Casimir inequalities for the spin-½ Heisenberg Lieb ladder

Each cell n ∈ ℤ has spins aₙ, bₙ, cₙ, dₙ and fₙ of length ½ (ħ = 1), and

H = Σₙ [−2 (aₙ·dₙ + dₙ·aₙ₊₁ + cₙ·fₙ + fₙ·cₙ₊₁) + aₙ·bₙ + bₙ·cₙ].

Bound the ground-state energy per cell, e, in exact rationals by adding angular momenta.

Bounds and percentage ranges are rounded outwards (lower ends down, upper ends up). The gap and percentages come from the printed bounds.

Averaged over n, let x = ⟨aₙ·dₙ + cₙ·fₙ + dₙ·aₙ₊₁ + fₙ·cₙ₊₁⟩/4 and y = ⟨aₙ·bₙ + bₙ·cₙ⟩/2, so that e = −8x + 2y. A block here is two groups of spins, with one coupling inside each and one between them. The pairs in a group of total length A add up to [A(A + 1) − Σs(s + 1)]/2, and groups of lengths A ≥ B have a scalar product in [−B(A + 1), AB]. A block's lowest level, averaged over its images under the lattice's symmetries, is a linear inequality on the means, and a linear program combines these.

Single bonds give x ≤ 1/4 and y ≥ −3/4, so e ≥ −2 − 3/2 = −7/2 = −3.5.

Blocks of three spins:
- b₁·(a₁ + c₁) ≥ −½×(1 + 1), so y ≥ −1/2 (the last optimum had −3/4).
Then e = −8x + 2y ≥ −2 − 1 = −3. An optimal point is x = 1/4, y = −1/2. Such blocks of four, five or six gain nothing in x and y alone.

All two-group blocks of up to six among seven consecutive spins (ordered a₁, b₁, c₁, d₁, f₁, a₂, …), with 13 unknowns, stay at −3.

From above, take products of blocks in which two groups at full length are coupled to their least total spin. The projection theorem gives the moments, and a bond between blocks has their product. Periods of 1 and 2 cells were searched.
- Single spins, repeated every cell: point a₁, c₁, d₁, f₁ up and b₁ down. Then x = 1/4 and y = −1/4, so e ≤ −5/2 = −2.5.
- Pairs: nothing lower was found.
- Up to five spins, repeated every cell: couple a₁ + c₁ + d₁ + f₁ (spin 2) with b₁ to total spin 3/2, pointing up, so that, for example, ⟨a₁·b₁⟩ = −3/8, ⟨aᶻ₁⟩ = 9/20 and ⟨bᶻ₁⟩ = −3/10. Then x = (2×1/4 + 2×81/400)/4 = 181/800 and y = −3/8, so e ≤ −64/25 = −2.56.

Numerically, locally translation-invariant density matrices on 11 spins certify e ≥ −2.7524 (1 s for the best cluster tried), and a matrix-product state of bond dimension 32 certifies e ≤ −2.7459 (1 s). The gap between the rational bounds −3 and −64/25 is 0.440, about 16% of |e| ≈ 2.7459. By the numerical bounds, the rational lower bound's own error is 56 to 58% of that gap.

The matrix-product state has x = 0.2376 and y = −0.4228 (uncertified). Its excess over −3 is the sum of each inequality's slack times its multiplier:

inequality | slack | multiplier | product
x ≤ 1/4 | 0.0124 | 8 | 0.0992
y ≥ −1/2 | 0.0772 | 2 | 0.1544

These products, from the rounded means, add up to 0.2536.